Which rows of the Q and G conditions a lower bound can do without

Example 1: pyridazine with its C6–H10 bond stretched to 2.30 Å, in the valence orbitals of 6-31G

Pyridazine (C₄H₄N₂, SMILES c1ccnnc1, with its heavy atoms numbered from the left), with its C6–H10 bond stretched from 1.08 to 2.30 Å. Its nuclei are fixed at these points, in Å:
C1 −1.189 −0.632 0
C2 −1.154 0.748 0
C3 0.106 1.344 0
N4 1.226 0.648 0
N5 1.194 −0.65 0
C6 0.041 −1.29 0
H7 −2.118 −1.182 0
H8 −2.055 1.344 0
H9 0.227 2.418 0
H10 0.185 −3.585 0
We keep 30 electrons in 28 localized RHF/6-31G valence orbitals, freeze 12 core electrons and leave out everything beyond the span of the intrinsic atomic orbitals (built on a minimal ANO-RCC basis). Filled in Hartree–Fock: 1 = σ(C1–C2), 2 = π(C2–C1–C6), 3 = σ(C1–C6), 4 = σ(C1–H7), 5 = σ(C2–C3), 6 = π(C2–C3–N4), 7 = σ(C2–H8), 8 = σ(C3–N4), 9 = σ(C3–H9), 10 = sp(N4), 11 = σ(N4–N5), 12 = π(N4–N5–C6), 13 = sp(N5), 14 = σ(N5–C6), 15 = σ(C6–H10). Empty: 16 = σ*(C1–C2), 17 = π*(C1–C2–C3), 18 = π*(C1–C6–N5), 19 = σ*(C1–C6), 20 = σ*(C1–H7), 21 = σ*(C2–C3), 22 = σ*(C2–H8), 23 = σ*(C3–N4), 24 = π*(C3–N4–N5), 25 = σ*(C3–H9), 26 = σ*(N4–N5), 27 = σ*(N5–C6), 28 = σ*(C6–H10).

H is the Hamiltonian in these orbitals, defined by its integrals rounded to doubles, and E₀ is its lowest singlet energy, in this finite basis and not the continuum. Energies are in millihartree, measured from the Hartree–Fock energy, rounded to −262.30754 hartree. Hartree–Fock means the solution that our iterations reach, which need not be the lowest. Bounds are proved, rounding errors included, and other numbers are only computed. The bounds are rounded outwards, and the windows between them come from the printed numbers, as do percentages. A solve can stop short of its optimum, usually by under 0.1 millihartree, so two solves of the same program can differ slightly.

A lower bound L comes from a semidefinite program that writes H − L as a sum of squares, plus terms that vanish at this electron number and spin. The P, Q and G conditions supply the squares O†O in which O is a sum of terms a_p a_q (P), of terms a†_p a†_q (Q), or of terms a†_p a_q and a constant (G). The T2′ condition supplies (C + u)†(C + u) + (C + v)(C + v)†, whose three-body parts cancel. Here C is a sum of cubic terms a†_p a_q a_r, and u and v are sums of single annihilators. We use the doublet part of T2′, in which C has spin ½ and is a sum of terms E_pq a_r, where E_pq = a†_p↑ a_q↑ + a†_p↓ a_q↓. The dual program minimizes the energy over one- and two-electron density matrices that give the vanishing terms a zero mean and no allowed square a negative one. No real state need have these relaxed density matrices. A square's mean is a quadratic form in its coefficients, so each condition says that this form's matrix has no negative eigenvalue. To write it, we normal-order the terms with respect to Hartree–Fock, and count distinct products of spin-orbital operators as orthonormal.

An upper bound comes from a trial state, for which we try two or more choices of orbitals and starting point, suggested by a rough solve with T2′, and keep the most promising. Apart from the bound, we compute the state's second-order perturbation correction, from a random sample of its terms if there are too many to sum.

A selected-CI trial state of about 1 million determinants in localized orbitals gives E₀ ≤ −450.8, and second-order perturbation theory would lower its energy by 9.1. P, Q and G give E₀ ≥ −652.0, so the window between the bounds is 201.2 wide.

We also impose T2′ on the 6300 index triples pqr with both annihilators occupied in the mean field, and keep it throughout this search. Then E₀ ≥ −574.6, a window of 123.8.

Each of P, Q and G splits into blocks by the spin of O, with a row for each of its orthonormal two-operator terms. The table describes an optimal certificate, apart from its T2′ squares. A block's weight is the sum of its squared coefficients, its rank counts the orthogonal squares that weigh over 1 millihartree, and its slack is the mean of its squares in the trial state. A spin multiplet of squares counts once in the rank, and in full in the weight. With T2′, the ranks can depend on how many squares our solver starts with, and need not be what the optimum requires.
block | rows | rank | weight | slack
singlet P | 406 | 59 | 1500 | 5.3
triplet P | 378 | 18 | 230 | 0.6
singlet Q | 406 | 50 | 3800 | 9.7
triplet Q | 378 | 29 | 5000 | 10.9
singlet G | 784 | 169 | 22000 | 60.9
triplet G | 784 | 85 | 3800 | 9.2

We now remove rows from Q and G, to make the program smaller. We sort the orbitals into classes: π = 2, 6, 12 (filled π); Π = 17, 18, 24 (empty π); f = 1, 3–5, 7–11, 13–15 (other filled); e = 16, 19–23, 25–28 (other empty). The rows π†e of G are the terms a†_p a_q with p in π and q in e, the rows π†e† of Q are the terms a†_p a†_q, and ∗ is any orbital. Each round tries several removals, solves each roughly to find its loss, and keeps the one that loses least per row. We then solve that one accurately, so its bound can differ a little from what the loss suggests. Before solving, we find the rows' weight in the present certificate, and their deletion cost: the mean that the squares would have at the relaxed density matrices, where they now vanish, if we just deleted those terms.

A round's candidates are all such sets of rows, each within one block, that hold over 3.5% of the rows left in Q and G, counting as one any that would remove the same pairs of orbitals from the same block. If we have more than eight to choose from, we try the four with the lowest value of (deletion cost + 0.01 × weight + 0.3)/rows^1.5, and four others at random. We leave out of the tables any whose solve doesn't converge. We stop after 11 rounds, or sooner if our losses reach half the window of P, Q and G, or if a round has fewer than four removals to compare.

Round 1, with 2352 rows of Q and G. We try 8 of the 34 candidates.
removal | rows | weight | deletion cost
(a) e†∗† from singlet Q | 235 | 460 | 33.0
(b) ∗†∗† from singlet Q | 406 | 3800 | 0.00
(c) ∗†e from singlet G | 280 | 12000 | 296
(d) Π†∗ from triplet G | 84 | 160 | 8.3
(e) f†f from triplet G | 144 | 600 | 2.7
(f) e†∗ from triplet G | 280 | 470 | 16.4
(g) ∗†f from triplet G | 336 | 620 | 15.6
(h) ∗†∗ from triplet G | 784 | 3800 | 0.00
Losses (here and below, from the unrounded bounds), smallest first: (e) 3.1, (d) 7.4, (g) 10.2, (f) 13.0, (a) 19.6, (h) 19.9, (b) 30.8, (c) 11700.
We remove (e), which leaves E₀ ≥ −577.7, a window of 126.9.

Round 2, with 2208 rows of Q and G. We try 8 of the 38 candidates.
removal | rows | weight | deletion cost
(a) ∗†∗† from singlet Q | 406 | 3800 | 0.00
(b) Π†∗† from triplet Q | 78 | 1200 | 5.3
(c) f†e from singlet G | 120 | 6400 | 165
(d) ∗†∗ from singlet G | 784 | 21000 | 1.2
(e) π†∗ from triplet G | 84 | 290 | 5.0
(f) e†e from triplet G | 100 | 260 | 2.1
(g) e†∗ from triplet G | 280 | 280 | 15.3
(h) ∗†∗ from triplet G | 640 | 3200 | 0.00
Losses, smallest first: (e) 4.3, (b) 5.8, (f) 5.9, (g) 11.2, (h) 16.8, (a) 31.9, (c) 1130, (d) 14600.
We remove (h), which leaves E₀ ≥ −594.5, a window of 143.7.

Round 3, with 1568 rows of Q and G. We try 8 of the 28 candidates.
removal | rows | weight | deletion cost
(a) f†e† from singlet Q | 120 | 480 | 2.9
(b) ∗†∗† from singlet Q | 406 | 5000 | 0.00
(c) Π†∗† from triplet Q | 78 | 1600 | 7.0
(d) ∗†∗† from triplet Q | 378 | 6800 | 0.00
(e) f†e from singlet G | 120 | 6300 | 180
(f) e†f from singlet G | 120 | 180 | 163
(g) ∗†π from singlet G | 84 | 1300 | 153
(h) ∗†∗ from singlet G | 784 | 20000 | 1.3
Losses, smallest first: (a) 11.6, (c) 12.0, (d) 22.1, (b) 52.6, (f) 279, (g) 1100, (e) 1300, (h) 16900.
We remove (d), which leaves E₀ ≥ −616.5, a window of 165.7.

Round 4, with 1190 rows of Q and G. There are 21 candidates, and 1 of the 8 that we try doesn't converge.
removal | rows | weight | deletion cost
(a) f†f† from singlet Q | 78 | 4200 | 46.4
(b) f†e† from singlet Q | 120 | 890 | 4.2
(c) e†∗† from singlet Q | 235 | 1000 | 54.0
(d) ∗†∗† from singlet Q | 406 | 7100 | 0.00
(e) f†∗ from singlet G | 336 | 13000 | 353
(f) ∗†π from singlet G | 84 | 1900 | 156
(g) ∗†∗ from singlet G | 784 | 21000 | 1.9
Losses, smallest first: (b) 15.3, (c) 44.6, (a) 48.0, (d) 64.7, (f) 1270, (e) 11200, (g) 20200.
We remove (b), which leaves E₀ ≥ −631.8, a window of 181.0.

Round 5, with 1070 rows of Q and G. There are 20 candidates, and 1 of the 8 that we try doesn't converge.
removal | rows | weight | deletion cost
(a) π†∗† from singlet Q | 81 | 1300 | 22.0
(b) Π†∗† from singlet Q | 81 | 450 | 31.1
(c) f†∗† from singlet Q | 150 | 5000 | 47.2
(d) e†e† from singlet Q | 55 | 36 | 32.1
(e) e†∗† from singlet Q | 115 | 120 | 42.7
(f) ∗†∗† from singlet Q | 286 | 5400 | 0.00
(g) f†∗ from singlet G | 336 | 14000 | 370
Losses, smallest first: (d) 21.8, (a) 27.0, (e) 29.1, (b) 38.0, (c) 46.7, (f) 49.4, (g) 13500.
We remove (f), which leaves E₀ ≥ −681.2, a window of 230.4.

In all, removing 67% of the rows of Q and G has taken the window from 123.8 to 230.4.

Example 2: N-methylacetamide with its N–H9 bond stretched to 1.45 Å, in the valence orbitals of 6-31G

The definitions and methods carry over from above, with every symbol now referring to this example.

N-methylacetamide (C₃H₇NO, SMILES CNC(C)=O, with its heavy atoms numbered from the left), with its N–H9 bond stretched from 1.01 to 1.45 Å. Its nuclei are fixed at these points, in Å:
C1 0.108 −1.953 0
N 0.613 −0.603 0
C3 −0.198 0.482 0
C4 0.557 1.797 0
O −1.407 0.4 0
H6 0.439 −2.492 0.89
H7 −0.979 −1.89 0
H8 0.439 −2.492 −0.89
H9 2.051 −0.42 0
H10 1.186 1.868 0.885
H11 −0.155 2.617 0
H12 1.186 1.868 −0.885
We keep 30 electrons in 27 localized RHF/6-31G valence orbitals, freeze 10 core electrons and leave out everything beyond the span of the intrinsic atomic orbitals (built on a minimal ANO-RCC basis). Filled in Hartree–Fock: 1 = σ(C1–N), 2 = σ(C1–H6), 3 = σ(C1–H7), 4 = σ(C1–H8), 5 = pz(N), 6 = σ(N–C3), 7 = σ(N–H9), 8 = σ(C3–C4), 9 = σ(C3–O), 10 = πz(C3–O), 11 = σ(C4–H10), 12 = σ(C4–H11), 13 = σ(C4–H12), 14 = sp(O), 15 = p(O). Empty: 16 = σ*(C1–N), 17 = σ*(C1–H6), 18 = σ*(C1–H7), 19 = σ*(C1–H8), 20 = σ*(N–C3), 21 = σ*(N–H9), 22 = σ*(C3–C4), 23 = σ*(C3–O), 24 = πz*(C3–O), 25 = σ*(C4–H10), 26 = σ*(C4–H11), 27 = σ*(C4–H12).

Energies are in millihartree, measured from the Hartree–Fock energy, rounded to −246.80580 hartree.

A selected-CI trial state of about 1 million determinants in localized orbitals gives E₀ ≤ −326.9, and second-order perturbation theory would lower its energy by 2.2. P, Q and G give E₀ ≥ −449.1, so the window between the bounds is 122.2 wide.

The table describes an optimal certificate.
block | rows | rank | weight | slack
singlet P | 378 | 42 | 1600 | 4.5
triplet P | 351 | 12 | 2100 | 3.7
singlet Q | 378 | 89 | 6300 | 12.5
triplet Q | 351 | 44 | 7000 | 8.9
singlet G | 729 | 165 | 29000 | 72.5
triplet G | 729 | 92 | 9400 | 20.0

We now remove rows from Q and G, to make the program smaller. We sort the orbitals into classes: b = 2–4, 7, 11–13 (filled bonds to H); B = 17–19, 21, 25–27 (empty antibonds to H); f = 1, 5, 6, 8–10, 14, 15 (other filled); e = 16, 20, 22–24 (other empty). The rows b†e of G are the terms a†_p a_q with p in b and q in e, the rows b†e† of Q are the terms a†_p a†_q, and ∗ is any orbital.

With P, Q and G alone, we pass over any candidate that has 30% or more of the weight that Q and G began with.

Round 1, with 2187 rows of Q and G. We try 8 of the 28 candidates.
removal | rows | weight | deletion cost
(a) ∗†∗† from singlet Q | 378 | 6300 | 0.00
(b) b†∗† from triplet Q | 161 | 1700 | 3.1
(c) B†∗† from triplet Q | 161 | 1800 | 3.2
(d) ∗†∗† from triplet Q | 351 | 7000 | 0.00
(e) f†∗ from singlet G | 216 | 11000 | 233
(f) ∗†B from singlet G | 189 | 11000 | 234
(g) f†∗ from triplet G | 216 | 3700 | 29.6
(h) ∗†∗ from triplet G | 729 | 9400 | 0.00
Losses (here and below, from the unrounded bounds), smallest first: (b) 5.3, (c) 5.6, (d) 10.2, (g) 34.0, (a) 34.9, (h) 86.9, (e) 3720, (f) 6500.
We remove (d), which leaves E₀ ≥ −459.3, a window of 132.4.

Round 2, with 1836 rows of Q and G. We try 8 of the 23 candidates.
removal | rows | weight | deletion cost
(a) B†∗† from singlet Q | 168 | 430 | 38.4
(b) ∗†∗† from singlet Q | 378 | 7300 | 0.00
(c) b†∗ from singlet G | 189 | 11000 | 241
(d) ∗†e from singlet G | 135 | 10000 | 256
(e) B†∗ from triplet G | 189 | 1100 | 44.2
(f) ∗†b from triplet G | 189 | 2000 | 43.7
(g) ∗†f from triplet G | 216 | 2500 | 34.5
(h) ∗†∗ from triplet G | 729 | 12000 | 0.00
Losses, smallest first: (a) 20.5, (e) 35.7, (b) 39.9, (g) 64.1, (f) 64.4, (h) 158, (d) 5300, (c) 8250.
We remove (b), which leaves E₀ ≥ −499.2, a window of 172.3.

Round 3, with 1458 rows of Q and G. We try 8 of the 28 candidates.
removal | rows | weight | deletion cost
(a) B†∗ from singlet G | 189 | 4600 | 297
(b) ∗†f from singlet G | 216 | 6600 | 315
(c) b†f from triplet G | 56 | 160 | 2.1
(d) b†∗ from triplet G | 189 | 4600 | 57.2
(e) B†f from triplet G | 56 | 6.2 | 5.8
(f) f†b from triplet G | 56 | 190 | 2.7
(g) e†∗ from triplet G | 135 | 1500 | 51.6
(h) ∗†∗ from triplet G | 729 | 14000 | 0.00
Losses, smallest first: (c) 4.2, (f) 5.2, (e) 6.4, (d) 79.4, (g) 96.1, (h) 256, (a) 9970, (b) 14400.
We remove (c), which leaves E₀ ≥ −503.4, a window of 176.5.

Round 4, with 1402 rows of Q and G. We try 8 of the 27 candidates.
removal | rows | weight | deletion cost
(a) f†B from singlet G | 56 | 990 | 9.1
(b) B†f from triplet G | 56 | 6.4 | 6.0
(c) B†∗ from triplet G | 189 | 1800 | 58.2
(d) f†b from triplet G | 56 | 240 | 3.3
(e) f†B from triplet G | 56 | 410 | 3.2
(f) ∗†b from triplet G | 189 | 1500 | 56.9
(g) ∗†f from triplet G | 160 | 1600 | 51.9
(h) ∗†∗ from triplet G | 673 | 13000 | 0.00
Losses, smallest first: (b) 6.7, (e) 7.4, (d) 9.6, (f) 78.7, (g) 91.7, (c) 105, (a) 146, (h) 252.
We remove (b), which leaves E₀ ≥ −510.1, a window of 183.2.

Round 5, with 1346 rows of Q and G. We try 8 of the 34 candidates.
removal | rows | weight | deletion cost
(a) b†B from singlet G | 49 | 6000 | 117
(b) f†∗ from singlet G | 216 | 14000 | 310
(c) b†B from triplet G | 49 | 2400 | 43.7
(d) f†b from triplet G | 56 | 240 | 3.4
(e) f†B from triplet G | 56 | 370 | 2.6
(f) e†∗ from triplet G | 135 | 1600 | 49.5
(g) ∗†b from triplet G | 189 | 1500 | 50.9
(h) ∗†∗ from triplet G | 617 | 13000 | 0.00
Losses, smallest first: (e) 7.4, (d) 9.5, (c) 24.4, (g) 75.7, (f) 94.2, (h) 245, (a) 648, (b) 15500.
We remove (e), which leaves E₀ ≥ −517.5, a window of 190.6.

In all, removing 41% of the rows of Q and G has taken the window from 122.2 to 190.6.

Example 3: cyclopropylamine with its C4–H11 bond stretched to 1.55 Å, in 6-31G

The definitions and methods carry over from above, with every symbol now referring to this example.

Cyclopropylamine (C₃H₇N, SMILES NC1CC1, with its heavy atoms numbered from the left), with its C4–H11 bond stretched from 1.08 to 1.55 Å. Its nuclei are fixed at these points, in Å:
N −0.09 −0.116 −1.518
C2 0.499 0 −0.218
C3 −0.087 −0.746 0.936
C4 −0.156 0.757 0.911
H5 −1.096 −0.223 −1.445
H6 0.1 0.711 −2.074
H7 1.58 0.052 −0.285
H8 0.58 −1.22 1.639
H9 −1.001 −1.295 0.77
H10 0.464 1.314 1.596
H11 −1.537 1.409 0.649
We keep 24 electrons in 46 localized RHF/6-31G orbitals, and freeze 8 core electrons. Filled in Hartree–Fock: 1 = sp(N), 2 = σ(N–C2), 3 = σ(N–H5), 4 = σ(N–H6), 5 = σ(C2–C3), 6 = σ(C2–C4), 7 = σ(C2–H7), 8 = σ(C3–C4), 9 = σ(C3–H8), 10 = σ(C3–H9), 11 = σ(C4–H10), 12 = σ(C4–H11). Empty: 13 = σ*(N–C2), 14 = σ*(N–H5), 15 = σ*(N–H6), 16 = σ*(C2–C3), 17 = σ*(C2–C4), 18 = σ*(C2–H7), 19 = σ*(C3–C4), 20 = σ*(C3–H8), 21 = σ*(C3–H9), 22 = σ*(C4–H10), 23 = σ*(C4–H11). Outer (empty, and beyond the valence shells): 24–27 = s, px, py, pz on N; 28–31 = s, px, py, pz on C2; 32–35 = s, px, py, pz on C3; 36–39 = s, px, py, pz on C4; 40 = s on H5; 41 = s on H6; 42 = s on H7; 43 = s on H8; 44 = s on H9; 45 = s on H10; 46 = s on H11.

Energies are in millihartree, measured from the Hartree–Fock energy, rounded to −171.92893 hartree.

A selected-CI trial state of about 500,000 determinants in localized orbitals gives E₀ ≤ −419.9, and second-order perturbation theory would lower its energy by 18.7. P, Q and G give E₀ ≥ −602.3, so the window between the bounds is 182.4 wide.

The table describes an optimal certificate.
block | rows | rank | weight | slack
singlet P | 1081 | 557 | 26000 | 17.2
triplet P | 1035 | 428 | 50000 | 15.3
singlet Q | 1081 | 36 | 2700 | 10.7
triplet Q | 1035 | 3 | 200 | 0.6
singlet G | 2116 | 409 | 54000 | 109.1
triplet G | 2116 | 232 | 25000 | 29.5

We now remove rows from Q and G, to make the program smaller. We sort the orbitals into classes: c = 12, 23 (most correlated, with an occupation in the trial state more than 0.06 from Hartree–Fock's); f = 1–11 (other filled); e = 13–22, 24–46 (other empty). The rows c†e of G are the terms a†_p a_q with p in c and q in e, the rows c†e† of Q are the terms a†_p a†_q, and ∗ is any orbital.

With P, Q and G alone, we pass over any candidate that has 30% or more of the weight that Q and G began with.

Round 1, with 6348 rows of Q and G. We try 8 of the 26 candidates.
removal | rows | weight | deletion cost
(a) f†∗† from singlet Q | 451 | 2600 | 41.5
(b) f†∗† from triplet Q | 440 | 190 | 0.07
(c) e†e† from triplet Q | 528 | 0.0 | 0.02
(d) e†∗† from triplet Q | 957 | 190 | 0.07
(e) ∗†∗† from triplet Q | 1035 | 200 | 0.00
(f) e†f from singlet G | 363 | 360 | 365
(g) f†e from triplet G | 363 | 14000 | 67.4
(h) ∗†f from triplet G | 506 | 2700 | 77.3
Losses (here and below, from the unrounded bounds), smallest first: (c) 0.02, (b) 0.14, (d) 0.14, (e) 0.14, (a) 18.7, (g) 27.1, (h) 75.3, (f) 2260.
We remove (c), which leaves E₀ ≥ −602.3, a window of 182.4.

Round 2, with 5820 rows of Q and G. We try 8 of the 25 candidates.
removal | rows | weight | deletion cost
(a) f†e† from singlet Q | 363 | 60 | 1.1
(b) f†∗† from singlet Q | 451 | 2600 | 41.6
(c) e†∗† from singlet Q | 990 | 110 | 43.3
(d) ∗†∗† from singlet Q | 1081 | 2700 | 0.00
(e) f†∗† from triplet Q | 440 | 170 | 0.05
(f) e†∗† from triplet Q | 429 | 170 | 0.06
(g) ∗†∗† from triplet Q | 507 | 180 | 0.00
(h) ∗†f from singlet G | 506 | 6600 | 530
Losses, smallest first: (g) 0.12, (e) 0.12, (f) 0.12, (a) 3.8, (c) 17.7, (b) 18.7, (d) 19.2, (h) 11100.
We remove (g), which leaves E₀ ≥ −602.4, a window of 182.5.

Round 3, with 5313 rows of Q and G. We try 8 of the 21 candidates.
removal | rows | weight | deletion cost
(a) f†e† from singlet Q | 363 | 62 | 1.1
(b) e†∗† from singlet Q | 990 | 110 | 43.8
(c) ∗†∗† from singlet Q | 1081 | 2800 | 0.00
(d) ∗†f from singlet G | 506 | 6600 | 531
(e) e†f from triplet G | 363 | 67 | 65.7
(f) e†e from triplet G | 1089 | 6000 | 11.6
(g) e†∗ from triplet G | 1518 | 6100 | 78.6
(h) ∗†f from triplet G | 506 | 2800 | 77.6
Losses, smallest first: (a) 3.9, (b) 17.9, (c) 19.6, (f) 24.1, (e) 25.7, (g) 88.4, (h) 101, (d) 11900.
We remove (a), which leaves E₀ ≥ −606.3, a window of 186.4.

Round 4, with 4950 rows of Q and G. We try 8 of the 19 candidates.
removal | rows | weight | deletion cost
(a) e†∗† from singlet Q | 627 | 40 | 37.6
(b) ∗†∗† from singlet Q | 718 | 2300 | 0.00
(c) e†f from singlet G | 363 | 370 | 368
(d) f†∗ from triplet G | 506 | 17000 | 79.5
(e) e†f from triplet G | 363 | 69 | 67.2
(f) e†e from triplet G | 1089 | 6500 | 12.3
(g) e†∗ from triplet G | 1518 | 6600 | 80.8
(h) ∗†f from triplet G | 506 | 2900 | 80.9
Losses, smallest first: (a) 14.0, (b) 15.7, (f) 26.5, (e) 27.4, (g) 101, (h) 117, (d) 130, (c) 2280.
We remove (b), which leaves E₀ ≥ −622.0, a window of 202.1.

Round 5, with 4232 rows of Q and G. We try 8 of the 16 candidates.
removal | rows | weight | deletion cost
(a) e†e from singlet G | 1089 | 16000 | 190
(b) e†∗ from singlet G | 1518 | 16000 | 581
(c) ∗†f from singlet G | 506 | 7900 | 576
(d) f†∗ from triplet G | 506 | 19000 | 97.8
(e) e†f from triplet G | 363 | 86 | 83.4
(f) e†e from triplet G | 1089 | 7800 | 14.4
(g) e†∗ from triplet G | 1518 | 7900 | 99.2
(h) ∗†f from triplet G | 506 | 2300 | 98.1
Losses, smallest first: (f) 34.0, (e) 38.2, (h) 119, (d) 136, (g) 173, (a) 12500, (b) 13700, (c) 15400.
We remove (f), which leaves E₀ ≥ −656.0, a window of 236.1.

Round 6, with 3143 rows of Q and G. We try 8 of the 17 candidates.
removal | rows | weight | deletion cost
(a) f†f from singlet G | 121 | 7700 | 161
(b) e†e from singlet G | 1089 | 13000 | 161
(c) e†∗ from singlet G | 1518 | 13000 | 568
(d) ∗†f from singlet G | 506 | 8100 | 563
(e) f†∗ from triplet G | 506 | 24000 | 122
(f) e†f from triplet G | 363 | 120 | 119
(g) e†∗ from triplet G | 429 | 140 | 123
(h) ∗†f from triplet G | 506 | 2000 | 124
Losses, smallest first: (f) 135, (g) 139, (h) 161, (e) 172, (a) 14900, (d) 15900, (b) 21000, (c) 21700.
We remove (h), which leaves E₀ ≥ −817.3, a window of 397.4.

In all, removing 58% of the rows of Q and G has taken the window from 182.4 to 397.4.

Example 4: thioformamide with its H4–N–C–S dihedral at 90°, in 6-31G

The definitions and methods carry over from above, with every symbol now referring to this example.

Thioformamide (CH₃NS, SMILES NC=S), turned about its N–C bond so that the dihedral H4–N–C–S is 90° (from 0°). Its nuclei are fixed at these points, in Å:
N 0.302 0.345 −1.468
C 0.364 −0.399 −0.358
S −0.364 0.001 1.04
H4 1.007 1.051 −1.612
H5 −0.419 0.226 −2.159
H6 0.945 −1.312 −0.445
We keep 18 electrons in 30 localized RHF/6-31G orbitals, and freeze 14 core electrons. Filled in Hartree–Fock: 1 = p(N), 2 = σ(N–C), 3 = σ(N–H4), 4 = σ(N–H5), 5 = σ(C–S), 6 = π(C–S), 7 = σ(C–H6), 8 = s(S), 9 = p(S). Empty: 10 = σ*(N–C), 11 = σ*(N–H4), 12 = σ*(N–H5), 13 = σ*(C–S), 14 = π*(C–S), 15 = σ*(C–H6). Outer (empty, and beyond the valence shells): 16–19 = s, px, py, pz on N; 20–23 = s, px, py, pz on C; 24–27 = s, px, py, pz on S; 28 = s on H4; 29 = s on H5; 30 = s on H6.

Energies are in millihartree, measured from the Hartree–Fock energy, rounded to −491.45193 hartree.

The T2′ condition supplies (C + u)†(C + u) + (C + v)(C + v)†, whose three-body parts cancel. Here C is a sum of cubic terms a†_p a_q a_r, and u and v are sums of single annihilators. We use the doublet part of T2′, in which C has spin ½ and is a sum of terms E_pq a_r, where E_pq = a†_p↑ a_q↑ + a†_p↓ a_q↓.

A selected-CI trial state of about 500,000 determinants in localized orbitals gives E₀ ≤ −277.6, and second-order perturbation theory would lower its energy by 7.6. P, Q and G give E₀ ≥ −379.7, so the window between the bounds is 102.1 wide.

We also impose T2′ on the 3375 index triples pqr with no outer index, and keep it throughout this search. Then E₀ ≥ −354.8, a window of 77.2.

The table describes an optimal certificate, apart from its T2′ squares. With T2′, the ranks can depend on how many squares our solver starts with, and need not be what the optimum requires.
block | rows | rank | weight | slack
singlet P | 465 | 215 | 11000 | 5.3
triplet P | 435 | 166 | 25000 | 7.4
singlet Q | 465 | 20 | 3100 | 5.5
triplet Q | 435 | 0 | under 1 | 0.0
singlet G | 900 | 168 | 27000 | 34.8
triplet G | 900 | 92 | 9200 | 6.6

We now remove rows from Q and G, to make the program smaller. We sort the orbitals into classes: π = 6 (filled π); Π = 14 (empty π); f = 1–5, 7–9 (other filled); e = 10–13, 15–30 (other empty). The rows π†e of G are the terms a†_p a_q with p in π and q in e, the rows π†e† of Q are the terms a†_p a†_q, and ∗ is any orbital.

Round 1, with 2700 rows of Q and G. We try 8 of the 26 candidates.
removal | rows | weight | deletion cost
(a) f†e† from singlet Q | 160 | 42 | 0.63
(b) f†∗† from triplet Q | 204 | 0.0 | 0.00
(c) e†e† from triplet Q | 190 | 0.0 | 0.00
(d) e†∗† from triplet Q | 390 | 0.0 | 0.00
(e) ∗†∗† from triplet Q | 435 | 0.0 | 0.00
(f) ∗†e from singlet G | 600 | 23000 | 242
(g) f†∗ from triplet G | 240 | 7100 | 24.5
(h) e†∗ from triplet G | 600 | 1300 | 25.4
Losses (here and below, from the unrounded bounds), smallest first: (e) 0.00, (b) 0.00, (c) 0.00, (d) 0.00, (a) 1.3, (g) 11.9, (h) 16.6, (f) 2480.
We remove (e), which leaves E₀ ≥ −354.7, a window of 77.1.

Round 2, with 2265 rows of Q and G. We try 8 of the 21 candidates.
removal | rows | weight | deletion cost
(a) f†e† from singlet Q | 160 | 42 | 0.63
(b) f†∗† from singlet Q | 212 | 3000 | 29.2
(c) ∗†∗† from singlet Q | 465 | 3100 | 0.00
(d) e†∗ from singlet G | 600 | 5300 | 245
(e) f†e from triplet G | 160 | 6600 | 22.8
(f) f†∗ from triplet G | 240 | 7100 | 24.5
(g) e†e from triplet G | 400 | 1300 | 2.3
(h) e†∗ from triplet G | 600 | 1400 | 25.4
Losses, smallest first: (a) 1.3, (g) 3.0, (e) 8.0, (b) 9.5, (c) 9.6, (f) 11.9, (h) 16.6, (d) 2460.
We remove (g), which leaves E₀ ≥ −357.7, a window of 80.1.

Round 3, with 1865 rows of Q and G. We try 8 of the 20 candidates.
removal | rows | weight | deletion cost
(a) f†e† from singlet Q | 160 | 44 | 0.65
(b) e†∗† from singlet Q | 410 | 78 | 30.9
(c) ∗†∗† from singlet Q | 465 | 3200 | 0.00
(d) e†f from singlet G | 160 | 180 | 177
(e) f†e from triplet G | 160 | 7300 | 25.3
(f) f†∗ from triplet G | 240 | 7400 | 25.5
(g) ∗†f from triplet G | 240 | 65 | 25.5
(h) ∗†∗ from triplet G | 500 | 8200 | 0.00
Losses, smallest first: (a) 1.4, (b) 10.4, (c) 10.4, (g) 13.3, (e) 14.1, (f) 14.2, (h) 14.6, (d) 477.
We remove (a), which leaves E₀ ≥ −359.1, a window of 81.5.

Round 4, with 1705 rows of Q and G. We try 8 of the 20 candidates.
removal | rows | weight | deletion cost
(a) e†∗† from singlet Q | 250 | 31 | 28.6
(b) ∗†∗† from singlet Q | 305 | 2900 | 0.00
(c) e†f from singlet G | 160 | 180 | 178
(d) ∗†∗ from singlet G | 900 | 26000 | 1.6
(e) f†f from triplet G | 64 | 66 | 0.62
(f) f†∗ from triplet G | 240 | 7700 | 26.7
(g) e†f from triplet G | 160 | 26 | 25.5
(h) ∗†f from triplet G | 240 | 94 | 27.0
Losses, smallest first: (e) 0.88, (a) 9.0, (b) 9.0, (g) 13.7, (h) 14.0, (f) 14.9, (c) 483, (d) 4270.
We remove (e), which leaves E₀ ≥ −359.9, a window of 82.3.

Round 5, with 1641 rows of Q and G. We try 8 of the 19 candidates.
removal | rows | weight | deletion cost
(a) e†e† from singlet Q | 210 | 27 | 26.4
(b) e†∗† from singlet Q | 250 | 32 | 29.2
(c) ∗†∗† from singlet Q | 305 | 3000 | 0.00
(d) f†f from singlet G | 64 | 2800 | 48.4
(e) f†e from triplet G | 160 | 7200 | 24.9
(f) e†f from triplet G | 160 | 25 | 24.2
(g) e†∗ from triplet G | 200 | 32 | 26.3
(h) ∗†∗ from triplet G | 436 | 7900 | 0.00
Losses, smallest first: (a) 9.0, (c) 9.2, (b) 9.2, (f) 13.0, (g) 13.6, (e) 14.0, (h) 14.5, (d) 726.
We remove (c), which leaves E₀ ≥ −369.1, a window of 91.5.

Round 6, with 1336 rows of Q and G. We try 8 of the 16 candidates.
removal | rows | weight | deletion cost
(a) f†e from singlet G | 160 | 18000 | 189
(b) e†f from singlet G | 160 | 180 | 185
(c) e†e from singlet G | 400 | 5300 | 62.2
(d) ∗†f from singlet G | 240 | 3600 | 254
(e) ∗†∗ from singlet G | 900 | 29000 | 1.6
(f) e†∗ from triplet G | 200 | 46 | 39.8
(g) ∗†e from triplet G | 200 | 11000 | 40.9
(h) ∗†∗ from triplet G | 436 | 11000 | 0.00
Losses, smallest first: (f) 24.7, (h) 26.2, (g) 26.2, (b) 491, (a) 687, (d) 1540, (c) 3350, (e) 4550.
We remove (h), which leaves E₀ ≥ −395.4, a window of 117.8.

Round 7, with 900 rows of Q and G. We try 8 of the 9 candidates.
removal | rows | weight | deletion cost
(a) f†f from singlet G | 64 | 2600 | 35.4
(b) f†e from singlet G | 160 | 17000 | 201
(c) f†∗ from singlet G | 240 | 20000 | 243
(d) e†e from singlet G | 400 | 5100 | 40.4
(e) e†∗ from singlet G | 600 | 5400 | 257
(f) ∗†f from singlet G | 240 | 2800 | 245
(g) ∗†e from singlet G | 600 | 23000 | 249
(h) ∗†∗ from singlet G | 900 | 27000 | 1.4
Losses, smallest first: (b) 733, (a) 3020, (f) 3610, (c) 4260, (d) 4600, (g) 5270, (e) 5290, (h) 5750.
We remove (b), which leaves E₀ ≥ −1128.3, a window of 850.7.

In all, removing 73% of the rows of Q and G has taken the window from 77.2 to 850.7.